The best order of 7 unequal ions in a linear harmonic trap

7 classical particles move on the x axis: 3 of kind A (charge q = 2, trap energy x²), 3 of kind B (charge q = 4, trap energy 2x²) and 1 of kind C (charge q = 9, trap energy 4.5x²). A pair at distance r adds qq′/r. Find the order in the ground state, and enclose its energy E₀.

Bounds, including the cost of other orders, are rounded outwards (lower ones down, upper ones up) after allowing for numerical error, which can move even a round value, and the closest rival's energy is rounded down and its slack up. Percentages come from the printed bounds.

Clusters first. Write each trap energy as kx²/2. The k total 27, so Lagrange's identity bounds the trap energy below by Σ_pairs kk′r²/54, and each pair can be minimized alone.
pair | number | energy | best r | minimum
AA | 3 | (2/27)r² + 4/r | 3 | 2.0000
AB | 9 | (4/27)r² + 8/r | 3 | 4.0000
AC | 3 | (1/3)r² + 18/r | 3 | 9.0000
BB | 3 | (8/27)r² + 16/r | 3 | 8.0000
BC | 3 | (2/3)r² + 36/r | 3 | 18.0000
So E₀ ≥ 146.99. The sum of a triple's three such pair energies has the minimum (certified as below) AAA 6.694 (×1), ABA 10.903 (×9), ACA 21.094 (×3), ABB 17.579 (×9), ACB 33.020 (×9), BBB 26.777 (×1), BCB 47.739 (×3). Each pair lies in 5 triples, and dividing the total by 5 gives E₀ ≥ 158.69. The 35 clusters of 4, divided by 10, give 169.39. The 21 clusters of 5, divided by 10, give 177.67.

In a fixed order each pair energy is convex in x′ − x, so it lies above its tangent at trial positions, a constant force qq′/r². The particles then decouple. With G the net force on one from the others, minimizing kx²/2 − Gx gives E ≥ E_trial − Σ (kx − G)²/(2k) for that whole order. Take AABCBBA at −3.94, −2.96, −1.88, −0.25, 1.34, 2.61, 3.87. For each later particle, a row gives the distance, the pair energy and the force on that particle.
A₁ | 0.98, 4.08163, 4.1649 | 2.06, 3.8835, 1.8852 | 3.69, 4.87805, 1.322 | 5.28, 1.51515, 0.287 | 6.55, 1.22137, 0.1865 | 7.81, 0.51216, 0.0656
A₂ | 1.08, 7.40741, 6.8587 | 2.71, 6.64207, 2.4509 | 4.3, 1.86047, 0.4327 | 5.57, 1.43627, 0.2579 | 6.83, 0.58565, 0.0857
B₃ | 1.63, 22.08589, 13.5496 | 3.22, 4.96894, 1.5432 | 4.49, 3.56347, 0.7936 | 5.75, 1.3913, 0.242
C₄ | 1.59, 22.64151, 14.2399 | 2.86, 12.58741, 4.4012 | 4.12, 4.36893, 1.0604
B₅ | 1.27, 12.59843, 9.92 | 2.53, 3.16206, 1.2498
B₆ | 1.26, 6.34921, 5.0391
particle | G | kx | slack
A₁ | −7.9112 | −7.88 | 0.00024
A₂ | −5.921 | −5.92 | 2.5×10⁻⁷
B₃ | −7.3845 | −7.52 | 0.0023
C₄ | −2.379 | −2.25 | 0.00092
B₅ | 5.333 | 5.36 | 9.1×10⁻⁵
B₆ | 10.5201 | 10.44 | 0.00080
A₇ | 7.7426 | 7.74 | 1.7×10⁻⁶
The rows' pair energies sum to 16.09186 + 17.93187 + 32.0096 + 39.59785 + 15.76049 + 6.34921, and the trap adds 63.82755. The minimum for AABCBBA is therefore in [191.5640, 191.5685].

trial for AABCBBA | lower | upper | gap/E₀
equal spacing 1.3 from −4.1, matched to the equilibrium | 160 | 196 | 19%
equilibrium rounded to 0.1 | 190.86 | 191.66 | 0.42%
equilibrium rounded to 0.01 | 191.5640 | 191.5685 | 0.0023%
equilibrium rounded to 0.001 | 191.567893 | 191.567970 | 4.0×10⁻⁵%
Measured from the final upper bound, the cluster bounds leave 23%, 17%, 12% and 7.3%.

The closest rival, ABACBBA, taken at −3.88, −2.63, −1.59, −0.24, 1.35, 2.62, 3.88, has the unbalanced forces −0.03, 0.162, −0.048, −0.004, −0.102, 0.023, −0.022, so it can't go below its energy less its slack, 191.916 − 0.006 = 191.91. Certifying all 70 orders (up to reflection) at their equilibria, in interval arithmetic, took 0.2 s. The table has the lowest 14 and the highest two.
rank | order | spacings | E, at least
1 | AABCBBA | 0.98, 1.08, 1.63, 1.59, 1.27, 1.26 | 191.567961
2 | ABACBBA | 1.25, 1.04, 1.35, 1.59, 1.27, 1.26 | 191.915
3 | AABBCBA | 0.97, 1.06, 1.20, 1.57, 1.72, 1.29 | 191.996
4 | ABABCBA | 1.24, 1.00, 0.95, 1.55, 1.72, 1.28 | 192.523
5 | AACBBBA | 1.02, 1.51, 1.56, 1.17, 1.25, 1.25 | 192.540
6 | ABBACBA | 1.25, 1.24, 0.95, 1.29, 1.71, 1.28 | 192.548
7 | AABCBAB | 0.98, 1.08, 1.62, 1.58, 1.01, 1.10 | 192.556
8 | AABCABB | 0.98, 1.08, 1.62, 1.31, 0.98, 1.37 | 192.76
9 | AAABCBB | 0.95, 0.82, 0.98, 1.57, 1.64, 1.40 | 192.77
10 | AABBCAB | 0.97, 1.06, 1.20, 1.56, 1.42, 1.14 | 192.81
11 | AAACBBB | 0.97, 0.85, 1.39, 1.56, 1.21, 1.37 | 192.82
12 | AABACBB | 0.97, 1.06, 0.97, 1.31, 1.64, 1.40 | 192.83
13 | ABACBAB | 1.25, 1.03, 1.35, 1.57, 1.01, 1.10 | 192.90
14 | ABBCAAB | 1.26, 1.27, 1.58, 1.33, 0.79, 1.09 | 192.97
69 | BBBAAAC | 1.35, 1.15, 0.87, 0.67, 0.70, 1.31 | 200.07
70 | BBAAABC | 1.33, 0.90, 0.67, 0.67, 0.88, 1.60 | 200.39
The first equilibrium's energy is at most 191.567962. So 191.567961 ≤ E₀ ≤ 191.567962, and the ground state is AABCBBA. Any inequivalent order costs at least 0.34 more, about 0.18% of E₀.